Combining N-representability conditions on a budget: 7 electrons in 7 orbitals of CH₃CH₂···H···CH₂CH=CH₂ with H1 1.49 Å from C2 and 1.21 Å from C9

The reacting complex CH₃CH₂···H···CH₂CH=CH₂, with H1 1.49 Å from C2 and 1.21 Å from C9, in a straight line. Bond lengths in Å: C2–C3 1.52; C2–H5 1.09. We keep 7 electrons in 7 localized ROHF/6-31G orbitals of the doublet, and freeze the other 34. Filled in the mean field: 1 = σ(C2–C3), 2 = σ(H1–C9), 3 = σ(C2–H5). Half filled: 4 = sp(C2) − sp(C9). Empty: 5 = σ*(C2–C3), 6 = σ*(C2–H5), 7 = σ*(H1–C9).

H = Σ h_pq E_pq + ½ Σ (pq|rs)(E_pq E_rs − δ_qr E_ps), where E_pq = a_p†a_q + b_p†b_q, and a and b annihilate up and down electrons. Our bounds are for this finite model, defined by these rounded integrals, with h_pq = h_qp, (pq|rs) = (qp|rs) = (rs|pq) and all others zero. Repulsion integrals under 15 were replaced by their mean field. All energies are in millihartree.
h11 = −3092, h22 = −2625, h33 = −3066, h44 = −2616, h55 = −2177, h66 = −2184, h77 = −1821, h12 = −42, h13 = −158, h14 = −84, h15 = −332, h16 = −58, h17 = 16, h23 = −44, h24 = −323, h27 = −147, h34 = −91, h35 = −65, h36 = −339, h37 = 21, h45 = 30, h46 = 24, h47 = 296, h56 = 9, h57 = 3, h67 = 5
(11|11) = 680, (11|22) = 259, (11|33) = 399, (11|44) = 409, (11|55) = 619, (11|66) = 411, (11|77) = 286, (22|22) = 600, (22|33) = 263, (22|44) = 384, (22|55) = 254, (22|66) = 258, (22|77) = 590, (33|33) = 685, (33|44) = 415, (33|55) = 410, (33|66) = 633, (33|77) = 290, (44|44) = 481, (44|55) = 408, (44|66) = 415, (44|77) = 409, (55|55) = 613, (55|66) = 420, (55|77) = 283, (66|66) = 635, (66|77) = 287, (77|77) = 623
(13|13) = 16, (14|14) = 29, (15|15) = 149, (16|16) = 20, (24|24) = 80, (27|27) = 136, (34|34) = 33, (35|35) = 21, (36|36) = 155, (45|45) = 26, (46|46) = 27, (47|47) = 77, (56|56) = 22
(11|13) = 16, (11|17) = −16, (11|24) = 79, (11|35) = 32, (11|36) = 91, (11|45) = 22, (11|46) = −29, (11|47) = −92, (22|14) = 29, (22|15) = 38, (22|24) = −60, (22|27) = 67, (22|34) = 32, (22|36) = 37, (22|47) = 55, (33|13) = 20, (33|15) = 94, (33|16) = 29, (33|24) = 81, (33|27) = 15, (33|37) = −21, (33|45) = −29, (33|46) = 26, (33|47) = −93, (44|14) = 27, (44|15) = 91, (44|24) = 65, (44|27) = 16, (44|34) = 27, (44|36) = 90, (44|47) = −69, (44|56) = −15, (55|24) = 80, (55|35) = 24, (55|36) = 97, (55|46) = −23, (55|47) = −95, (66|15) = 101, (66|16) = 20, (66|24) = 81, (66|37) = −16, (66|45) = −23, (66|46) = 16, (66|47) = −96, (77|14) = 30, (77|15) = 52, (77|24) = −39, (77|27) = 81, (77|34) = 32, (77|36) = 51, (77|47) = 42
(13|35) = 15, (14|15) = 19, (14|45) = 18, (15|24) = 26, (15|36) = 41, (15|45) = −17, (15|47) = −35, (16|56) = 19, (24|27) = 37, (24|36) = 26, (24|47) = −67, (27|47) = −24, (34|36) = 21, (34|46) = 17, (35|56) = 18, (36|46) = −20, (36|47) = −35

What is the best lower bound on the energy E of the lowest doublet that we can find, if the conditions that we add to P, Q and G may cost 4000 in all? The variational 2-RDM (two-electron reduced density matrix) lower bound, or bootstrap, is a semidefinite program. Its unknowns are the one- and two-body moments (expectation values), and it minimizes ⟨H⟩ under conditions that the true state meets. The moments that it finds, the minimizer, need not be those of any state. They can be taken real, and averaged over spin rotations. For an open shell, averaging over rotations makes the program smaller but the bound weaker. We start with the sum rules ⟨N⟩ = 7, ⟨E_pq N⟩ = 7⟨E_pq⟩ and ⟨S²⟩ = ¾, and with ⟨O†O⟩ ≥ 0 for every O that removes two electrons (the P condition), adds two (Q) or moves one (G).

For orbital 1, say, α1 = a1†a1, β1 = b1†b1, α1′ = 1 − α1, n1 = E11, m1 = 2 − n1, q1 = n1 − 1, S1 is its spin, and s1 and d1 project on single and double occupation. A configuration lists the number of electrons in each orbital. The upper bound comes from a truncated configuration-interaction (CI) trial state, here multireference CISD (up to two electrons moved from 2221000, 2121001 or 2201020), at −12344.672. Its main configurations, with their weights rounded down, are 2221000 96.4%, 2121001 0.80%, 2201020 0.73%, 0221200 0.64%, 2021002 0.54%, 1211110 0.09%. We build several such states with the help of full CI, which is affordable here, and pick one with a small error. Full CI also guides the search, by showing how much is left to gain. Numbers are computed in floating point unless they are called proved. Proved bounds are rounded outwards. Unproved energies and gains can be off by 1 in their last digit, as we round them so that they add up. Working uses the printed numbers, an expectation value given without working uses the unrounded moments, and a 0 may be a small number rounded.

P, Q and G give −12353.084, which leaves a gap of 8.412. We show a few of the moments, rounded, in units of 10⁻⁴. We mostly pick ones that differ a lot from the trial state's, or that a test below depends on.
moment | meaning | trial state | minimizer
d7 | σ*(H1–C9) doubly occupied | 58 | 104
m2n7 | holes in σ(H1–C9) times electrons in σ*(H1–C9) | 322 | 414
n5n6 | electrons in σ*(C2–C3) times electrons in σ*(C2–H5) | 13 | 116
q4n7 | excess electrons in orbital 4 times electrons in σ*(H1–C9) | −8 | −38
S3·S4 | spin correlation of σ(C2–H5) and orbital 4 | −5 | 23
S4·S7 | spin correlation of orbital 4 and σ*(H1–C9) | −43 | −55
E72² | a pair from σ(H1–C9) to σ*(H1–C9) | −1468 | −1672
Against the trial state, the minimizer changes the terms of H that move no electrons by +10.22. Among the others, it saves most on moving a pair from σ(H1–C9) to σ*(H1–C9) (−2.77), then a pair from σ(C2–H5) to σ*(C2–H5) (−2.65), then a pair from σ(C2–C3) to σ*(C2–C3) (−2.57).

Erdahl's T1 condition is ⟨O†O + OO†⟩ ≥ 0 for any sum O of products of three annihilators. The three-body terms cancel. T2 is like T1, but for products of a creator followed by two annihilators. The negative eigenvalues of the whole T1 matrix, over spin orbitals, add up to −1363 in those units, with most weight on products of the orbitals 247 (13%), 346 (9%), 145 (8%) and 267 (5%). Those of T2 add up to −6036, led by 7†47 (5%), 2†24 (4%), 7†27 (3%) and 6†15 (3%).

To find the numbered tests, we scan thousands of simple inequalities at the minimizer, and pick a few that it breaks, favouring short ones with a large estimated gain.

(1) X = α4 + α7 − α2′ takes integer values, so X(X − 1) ≥ 0.
⟨½X(X − 1)⟩ = ⟨α2′ − α2′α4 − α2′α7 + α4α7⟩ = 118 − 76 − 102 + 28 = −32, which is impossible. The trial state gives 0.1.

(2) The spin of orbital 4 can couple to σ*(H1–C9) only while that holds one electron, and S4·S7 is −¾ in a singlet and ¼ in a triplet. So S4·S7 ≥ −¾ s7.
⟨¾ s7 + S4·S7⟩ = ¾(16) + (−55) = −43, which is impossible. The trial state gives 32.

(3) X = β4 + α5 + β7 − α1′ − α7 takes integer values, so X(X − 1) ≥ 0.
⟨½X(X − 1)⟩ = ⟨α1′ + α7 − α1′β4 − α1′α5 + α1′α7 − α1′β7 + β4α5 − β4α7 + β4β7 − α5α7 + α5β7 − α7β7⟩ = 108 + 112 − 58 − 103 + 10 − 13 + 46 − 65 + 28 − 14 + 15 − 104 = −38, which is impossible. The trial state gives 29.1.

(4) W = S4·S7 − S1·S7 vanishes unless σ*(H1–C9) has an unpaired electron. If only orbital 4 has one too, W ≥ −¾, and if only 1 has, W ≥ −¼. If both have, W is 0 in the quartet and ±½√3 in the doublets. So, rounding down, W ≥ −⅞ s7.
⟨⅞ s7 + S4·S7 − S1·S7⟩ = ⅞(16) + (−55) − 4 = −45, which is impossible. The trial state gives 45.

T2′ extends T2 by letting each of its two squares add its own single annihilators, on any of the same orbitals, to O. Braces limit O to some orbitals. Three sets in braces give the orbitals for each of O's three factors. Doublet or quartet limits O to that spin. We can ask that a few orbitals have a positive reduced density matrix, with only the electron numbers and spins that the other orbitals can complete. Its higher moments are new unknowns, shared with any other condition on those orbitals. Three-positivity is ⟨O†O⟩ ≥ 0 for every O with terms of degree one and three, with the three-body moments as new unknowns.
A condition's cost is its number of Lagrange multipliers: one for an equation or inequality, and r(r + 1)/2 for each spin block with r rows, which makes 3724 for P, Q and G. Its least eigenvalue is that of its matrix at the current minimizer, in the moments' units, with a row for each distinct product of operators. Its gain is the rise in the bound when we add it and solve again. A density matrix has a row for each allowed state. Higher moments are chosen to make the least eigenvalue as large as possible, even where kept conditions share them.
These are the candidates, each tried on its own. Some come from the tests. The others are of types drawn at random, with any orbitals picked from many choices for a large estimated gain, at this minimizer or at the one with another candidate added.
condition | cost | least eigenvalue | gain
(a) (1) alone | 1 | – | 0.792
(b) (4) for every choice of orbitals | 210 | – | 0.407
(c) T2 on {3,6}†{3,4,5}{3,4,5,6} | 543 | −67 | 1.328
(d) quartet T2 on {2,3,4,7}†{2,4,6,7}{3,4,6,7} | 820 | −55 | 1.377
(e) T1 on {1,3,4,5,6} | 875 | −61 | 3.753
(f) density matrix of {3,4,5,6} | 943 | −1.5 | 2.349
(g) three-positivity on {1,4,5} | 1094 | −40 | 1.366
(h) T2′ on {4,6,7}†{2,7}{2,4,6,7} | 1110 | −53 | 1.242

Do the gains add? We try some pairs.
conditions | cost | sum of their gains | gain together
(a) and (c) | 544 | 2.120 | 2.171
(a) and (d) | 821 | 2.169 | 1.377
(a) and (g) | 1095 | 2.158 | 2.306
(b) and (d) | 1030 | 1.784 | 1.407
(b) and (g) | 1304 | 1.773 | 1.823
(b) and (h) | 1320 | 1.649 | 1.244
(c) and (d) | 1363 | 2.705 | 2.473
(c) and (g) | 1637 | 2.694 | 2.464
(c) and (h) | 1653 | 2.570 | 2.561
(d) and (e) | 1695 | 5.130 | 4.621
(d) and (h) | 1930 | 2.619 | 1.647
(f) and (g) | 2037 | 3.715 | 3.430
Of these pairs, (d) and (h) overlap most, by 0.972. (a) and (g) help each other most, by 0.148.

These are all the combinations that fit the budget and leave no room for another candidate.
conditions | cost | sum of their gains | gain together
(a), (b), (c), (d), (e) and (f) | 3392 | 10.006 | 4.944
(a), (b), (c), (d), (e) and (g) | 3543 | 9.023 | 5.108
(a), (b), (c), (d), (e) and (h) | 3559 | 8.899 | 4.958
(a), (b), (c), (d), (f) and (g) | 3611 | 7.619 | 4.740
(a), (b), (c), (d), (f) and (h) | 3627 | 7.495 | 3.751
(a), (b), (c), (d), (g) and (h) | 3778 | 6.512 | 4.209
(a), (b), (c), (e), (f) and (g) | 3666 | 9.995 | 4.931
(a), (b), (c), (e), (f) and (h) | 3682 | 9.871 | 5.077
(a), (b), (c), (e), (g) and (h) | 3833 | 8.888 | 5.262
(a), (b), (c), (f), (g) and (h) | 3901 | 7.484 | 4.882
(a), (b), (d), (e), (f) and (g) | 3943 | 10.044 | 5.315
(a), (b), (d), (e), (f) and (h) | 3959 | 9.920 | 5.183
(a), (d), (e), (g) and (h) | 3900 | 8.530 | 5.155
(a), (d), (f), (g) and (h) | 3968 | 7.126 | 4.990
We keep (a), (b), (d), (e), (f) and (g). Adding up the separate gains would have made the same choice.

The gap is now 3.097. What is still wrong with the minimizer? The unit is now 10⁻⁵.
moment | meaning | trial state | minimizer
m2n5 | holes in σ(H1–C9) times electrons in σ*(C2–C3) | 49 | 896
m2n7 | holes in σ(H1–C9) times electrons in σ*(H1–C9) | 3225 | 3780
n5n7 | electrons in σ*(C2–C3) times electrons in σ*(H1–C9) | 63 | 868
E42 | an electron from σ(H1–C9) to orbital 4 | 3033 | 3383
E72² | a pair from σ(H1–C9) to σ*(H1–C9) | −14684 | −16714
Against the trial state, the minimizer changes the terms of H that move no electrons by +4.97. Among the others, it saves most on moving a pair from σ(H1–C9) to σ*(H1–C9) (−2.76), then two electrons from σ(C2–H5) and orbital 4 to σ*(C2–H5) and σ*(H1–C9) (−1.11), then two electrons from σ(C2–C3) and orbital 4 to σ*(C2–C3) and σ*(H1–C9) (−1.09).

The negative eigenvalues of T1 add up to −6306, led by 247 (13%), 125 (6%), 257 (5%) and 145 (5%). Those of T2 add up to −25192, led by 2†24 (5%), 4†27 (4%), 7†47 (4%) and 1†27 (2%).

(5) X = α4 + β4 + α7 + β7 − α2′ − 1 takes integer values, so X(X − 1) ≥ 0.
⟨½X(X − 1)⟩ = ⟨1 + 2 α2′ − α4 − β4 − α7 − β7 − α2′α4 − α2′β4 − α2′α7 − α2′β7 + α4β4 + α4α7 + β4α7 + α4β7 + β4β7 + α7β7⟩ = 100000 + 2(1220) − 50111 − 50111 − 1144 − 1144 − 700 − 519 − 886 − 1004 + 322 + 389 + 615 + 615 + 389 + 738 = −111, which is impossible. The trial state gives 37.

(6) This tests the amplitude for moving an electron from σ(H1–C9) to σ*(H1–C9) with the T1 operators u = a4b4a7, v = a2b4a7 and w = a2b2a4, writing (u,v) for ⟨u†v + vu†⟩.
(u,u) = ⟨α4β4α7 + α4′β4′α7′⟩ = ⟨1 − α4 − β4 − α7 + α4β4 + α4α7 + β4α7⟩ = 100000 − 50111 − 50111 − 1144 + 322 + 389 + 615 = −40, which is already impossible
(v,v) = ⟨α2β4α7 + α2′β4′α7′⟩ = ⟨α2′ − α2′β4 − α2′α7 + β4α7⟩ = 1220 − 519 − 886 + 615 = 430
(w,w) = ⟨α2β2α4 + α2′β2′α4′⟩ = ⟨α4 + α2′β2′ − α2′α4 − β2′α4⟩ = 50111 + 823 − 700 − 519 = 49715
(u,v) = ⟨−a4†a2 + a4†a2β4 + a4†a2α7⟩ = −1691 + 1560 + 123 = −8
(u,w) = ⟨−a7†b4†b2a2⟩ = 1059
(v,w) = ⟨a7†b4†b2a4⟩ = 3917
For O = 17u + 7v − w, (O,O) = 289(−40) + 49(430) + 49715 + 238(−8) − 34(1059) − 14(3917) = −33523, which is impossible. The trial state gives 26808.

Leaving out each addition in turn would lose 0.000, 0.000, 0.384, 0.575, 0.383 and 0.371. So (4) for every choice of orbitals, for one, could now be dropped. For comparison, P, Q and G would leave 2.302 with all of T1 at a cost of 6958, or 0.447 with all of T2′ at a cost of 74781.

For the member of the multiplet with Sz = S, which S₊ annihilates, instead of the average over rotations, P, Q and G alone would cost 10675 and leave an energy gap of 3.006.

For the conditions that we kept, the Lagrange multipliers write H as a constant plus terms with nonnegative expectation values (a sum-of-squares certificate, too long to print). Rounding them and the trial state, checking in exact arithmetic and rounding the result outwards proves −12347.769 ≤ E ≤ −12344.671.
Evaluating the certificate in the trial state shows where the remaining gap is, rounded so as to add up: 0.272 in P, 0.218 in Q, 2.084 in G, 0.214 in quartet T2 on {2,3,4,7}†{2,4,6,7}{3,4,6,7}, 0.204 in T1 on {1,3,4,5,6}, 0.057 in the density matrix of {3,4,5,6} and 0.048 in three-positivity on {1,4,5}. The other conditions have under 0.001 each. Full CI gives −12344.974, so 0.302 of the gap is the trial state's own error.